Is there a gap in a four-state chain with the moves 02 ↔ 10 ↔ 20, 13 ↔ 31 and 23 ↔ 32?

Each site of an infinite chain has the states |0⟩, |1⟩, |2⟩, |3⟩, and H = Σhᵢ, where hᵢ acts on 2 consecutive sites as P₁ + P₂ + P₃ + (1/2)P₄, with orthogonal projectors on
P₁: |02⟩ − 2|10⟩ + |20⟩
P₂: 2|13⟩ − |31⟩
P₃: 3|23⟩ − 2|32⟩
P₄: |33⟩
Bound Δ, the infimum of the positive spectrum over all finite defects and domain walls between zero-energy states.

All bounds are rounded outwards (lower ones down, upper ones up). The factor after “at least” comes from the printed bounds, and is rounded down.

The moves conserve the counts N(1) + N(2) and N(3). Up to period 3, the repeating patterns on which no term acts are 0, 1, 2, 03, 12, 003, 112 and 122.

Upper bounds. H maps a finite defect in such patterns only to other shapes and positions of it, and any positive level among these is at least Δ (z is the Bloch phase per step, tried at ±1). A search of hundreds of defects for low levels gave these examples:
- …000 1 000… and …000 2 000… form a closed class, which travels in steps of 1. On it 6H = [[4,−2−2z], [−2−2z⁻¹,2+z+z⁻¹]]. At z = −1 there is 1 zero mode, and the next level is 2/3.
- …111 3 111… only hops, in steps of 1. On it 5H = 5 − 2z − 2z⁻¹. At z = 1 this is 1/5.
- …222 3 222… only hops, in steps of 1. On it 13H = 13 − 6z − 6z⁻¹. At z = 1 this is 1/13.

On 3 sites, h₁+h₂ splits the strings on which it acts into connected classes. Those with the lowest nonzero levels are:
033 (and 1 more with this spectrum): 1/2
113 131 311: [[4,−2,0], [−2,5,−2], [0,−2,1]]/5, eigenvalues 0, 3/5, 7/5
123 132 312: [[45,−30,0], [−30,72,−26], [0,−26,13]]/65, characteristic polynomial x(65x² − 130x + 49), eigenvalues 0, (65 − 4√65)/65, (65 + 4√65)/65
130 230 302 310 320: [[312,0,0,−156,0], [0,270,0,0,−180], [0,0,65,−130,65], [−156,0,−130,338,−130], [0,−180,65,−130,185]]/390, characteristic polynomial x²(x − 1)(65x² − 130x + 53), eigenvalues 0 (×2), (65 − 2√195)/65, 1, (65 + 2√195)/65
133 313 331: [[13,−4,0], [−4,10,−4], [0,−4,7]]/10, characteristic polynomial (x − 1)(100x² − 200x + 59), eigenvalues (10 − √41)/10, 1, (10 + √41)/10
223 232 322: [[9,−6,0], [−6,13,−6], [0,−6,4]]/13, eigenvalues 0, 7/13, 19/13
233 323 332: [[31,−12,0], [−12,26,−12], [0,−12,21]]/26, characteristic polynomial (x − 1)(676x² − 1352x + 363), eigenvalues (26 − √313)/26, 1, (26 + √313)/26

Lower bounds. Let εₘ be the least nonzero level of m consecutive terms with open ends. Terms more than 1 apart commute, so their products are ≥ 0, and ‖h‖ ≤ 1. Squaring the block and adding its translates, as Knabe did, then gives Δ ≥ (mεₘ − 1)/(m − 1), which no length below makes positive. Gosset and Mozgunov's weights j(m + 1 − j) on the terms give (35/32)(ε₅ − 1/7) at m = 5. A semidefinite program also finds a γ for which H² − γH splits into positive m-term pieces and positive distant products, so Δ ≥ γ.
m | largest matrix | εₘ ≥ | in the class of | Gosset–Mozgunov | unknowns in the program | γ | seconds
2 | 7 | 0.3195 | 233 | none | 4 | 0.0769230 | 0.04
3 | 17 | 0.2351 | 2233 | none | – | not run | 0.03
4 | 49 | 0.1886 | 22233 | none | – | not run | 0.08
5 | 129 | 0.1601 | 222233 | 0.0188 | – | not run | 0.3

A short certificate, checked exactly, is M = {h₁,h₂} + ΣᵢΣ_P aᵢ(P) g(P) Pᵢ ≥ 0, where h = Σg(P) P:
projector | g | a₁, a₂ | g − Σa
P₁ | 1 | 1/2, 11/26 | 1/13
P₂ | 1 | 3/5, 21/65 | 1/13
P₃ | 1 | 6/13, 6/13 | 1/13
P₄ | 1/2 | 1/3, 7/78 | 1/13
The anticommutators have total weight 1 at distance 1, as in H², and farther terms commute and have products ≥ 0. So the translates of M add up to at most H² − (1/13)H, and Δ ≥ 1/13. On the tightest classes of connected states on which a term acts, M is
022 102 110 120 202 210 220: characteristic polynomial x⁴(26x − 11)(8424x² − 10116x + 527), eigenvalues 0 (×4), 0.0546, 11/26, 1.15
023 032 103 203: [[1285,−588,−806,403], [−588,288,312,−156], [−806,312,676,−338], [403,−156,−338,169]]/2028, characteristic polynomial x²(676x² − 806x + 69), eigenvalues 0 (×2), (31 − √685)/52, (31 + √685)/52
033: 7/156
113 131 311: [[84,−146,52], [−146,281,−104], [52,−104,39]]/325, characteristic polynomial x(8125x² − 10100x + 231), eigenvalues 0, 0.0233, 1.22
123 132 312: [[1350,−2460,780], [−2460,4708,−1534], [780,−1534,507]]/4225, characteristic polynomial x(4225x² − 6565x + 98), eigenvalues 0, 0.0151, 1.54
130 230 302 310 320: eigenvalues 0 (×2), 0.0307, 0.498, 1.32
133 313 331: [[5167,−2964,624], [−2964,2724,−1596], [624,−1596,1682]]/3900, eigenvalues 0.00972, 0.522, 1.92
213 231 321: [[1092,−1716,780], [−1716,2793,−1290], [780,−1290,600]]/4225, characteristic polynomial x(54925x² − 58305x + 504), eigenvalues 0, 0.00872, 1.05
223 232 322: [[54,−90,36], [−90,150,−60], [36,−60,24]]/169, eigenvalues 0 (×2), 228/169
233 323 332: [[2143,−1548,432], [−1548,1800,−1188], [432,−1188,1250]]/2028, eigenvalues 0.00572, 0.584, 1.97
330: 1/6

The certificate meets the last defect's level, so Δ = 1/13 exactly. The level ε₅ exceeds Δ by a factor of at least 2.0.